12 repelling beads joined by 11 springs into a tree

Classical beads a to l move in a plane. Each of the springs ab, bc, cd, ck, de, dg, di, ef, gh, ij, kl has the energy r²/2, and each of the 66 pairs of beads adds −ln r, r being their distance. Springs can cross. Enclose the lowest energy E₀.

Bounds are rounded outwards (lower ones down, upper ones up), the best c down, and energies in other dimensions up. Unless stated otherwise, gaps come from the printed bounds.

For any w > 0, −ln r ≥ m(w) − wr²/2 with m = (1 + ln w)/2, and equality at w = 1/r². Giving each pair a weight w leaves Σ m(w) plus a quadratic form in the positions, with the matrix Ω = L − L(w), where L is the springs' graph Laplacian and L(w) that of the weights. So Ω ⪰ 0 proves E₀ ≥ Σ m(w).

Equal weights. The degrees are 1, 2, 3, 4, 2, 1, 2, 1, 2, 1, 2, 1, and det(λ − L) = λ(λ − 2)(λ² − 3λ + 1)³(λ⁴ − 11λ³ + 37λ² − 38λ + 6). Its lowest nonzero root, 0.1917, must cover the eigenvalue 12w of L(w), so w = 0.01597 (rounded down) and E₀ ≥ −103.53.

Paths. There are 11, 14, 19, 16, 6 pairs at graph distances D = 1, 2, 3, 4, 5. Try w = c/D². By Cauchy–Schwarz a pair's r² is at most D times the sum of r² along a shortest path, so it loads each spring there by c/D, shared equally among such paths. The loads, divided by c, are
cd: 1 + 5/2 + 11/3 + 12/4 + 6/5 = 11.3667
de dg di: 1 + 4/2 + 7/3 + 6/4 + 2/5 = 7.2333
bc ck: 1 + 3/2 + 6/3 + 7/4 + 3/5 = 6.85
ef gh ij: 1 + 1/2 + 3/3 + 4/4 + 2/5 = 3.9
ab kl: 1 + 1/2 + 2/3 + 4/4 + 3/5 = 3.7667
Loads up to 1 keep Ω ⪰ 0, so c ≈ 0.08798. The unrounded c gives m ≈ −0.7153, −1.4085, −1.8140, −2.1016, −2.3248 and E₀ ≥ −109.63. Testing Ω directly allows c = 0.1551, for −90.92.

Free weights. E is convex in the Gram matrix of the beads, so its minimum in 11 dimensions is easy to find, and its unrounded distances give the best w, here rounded down.
pairs | D | r | w | m | r in 2D
ab kl | 1 | 1.746 | 0.328 | −0.0574 | 1.75
bc ck | 1 | 2.570 | 0.151 | −0.4452 | 2.57
cd | 1 | 4.008 | 0.0622 | −0.8887 | 4.07
de dg di | 1 | 2.654 | 0.142 | −0.4760 | 2.55–2.75
ef gh ij | 1 | 1.780 | 0.315 | −0.0776 | 1.76–1.83
ac cl | 2 | 4.315 | 0.0536 | −0.9631 | 4.31
bd dk | 2 | 6.181 | 0.0261 | −1.3229 | 6.27
bk | 2 | 3.378 | 0.0876 | −0.7175 | 3.27
ce cg ci | 2 | 5.850 | 0.0292 | −1.2668 | 5.39–6.82
df dh dj | 2 | 4.433 | 0.0508 | −0.9899 | 4.31–4.58
eg ei gi | 2 | 3.919 | 0.0651 | −0.8659 | 3.16–4.88
ad dl | 3 | 7.810 | 0.0163 | −1.5583 | 7.91
ak bl | 3 | 4.687 | 0.0455 | −1.0450 | 4.55
be bg bi ek gk ik | 3 | 7.857 | 0.0161 | −1.5645 | 6.84–8.95
cf ch cj | 3 | 7.391 | 0.0183 | −1.5004 | 6.78–8.65
eh ej fg fi gj hi | 3 | 5.352 | 0.0349 | −1.1776 | 4.35–6.57
ae ag ai el gl il | 4 | 9.395 | 0.0113 | −1.7415 | 8.17–10.53
al | 4 | 5.603 | 0.0318 | −1.2241 | 5.41
bf bh bj fk hk jk | 4 | 9.269 | 0.0116 | −1.7284 | 7.78–10.75
fh fj hj | 4 | 6.501 | 0.0236 | −1.3733 | 5.24–8.21
af ah aj fl hl jl | 5 | 10.726 | 0.00869 | −1.8728 | 8.86–12.31
Ω has the diagonal 0.465, 1.279, 2.386, 3.275, 1.259, 0.458, 1.259, 0.458, 1.259, 0.458, 1.279, 0.465, and exact elimination finds only the positive pivots 0.465, 0.307, 0.442, 1.76, 0.980, 0.01, 0.622, 0.001, 0.06, 0.0007, 0.008. So E₀ ≥ −81.78. Weights of 14 digits (0.01 s) give −81.71, and with the best of 150 descents in 2D,
−81.71 ≤ E₀ ≤ −80.75.

Relative to the spring energy, which the virial theorem fixes at 33, the gap is 69% with equal weights, 88% with paths, 31% with the best c and 2.9% with free weights. The relaxed optimum spans 4 dimensions (numerically), with Σx² = 185, 28.8, 28.8, 21.4 along its principal axes. The trial has Σx² = 201, 65.6. Of the gap, from unrounded values, 0.3% is the quadratic form Ω, and the tangents lose 99.7%, led by the rows of eh (23.2%), fh (15.3%) and eg (14.4%). The best energies found in 1D (−60.71) and in 3D (−81.64) obey the same bound.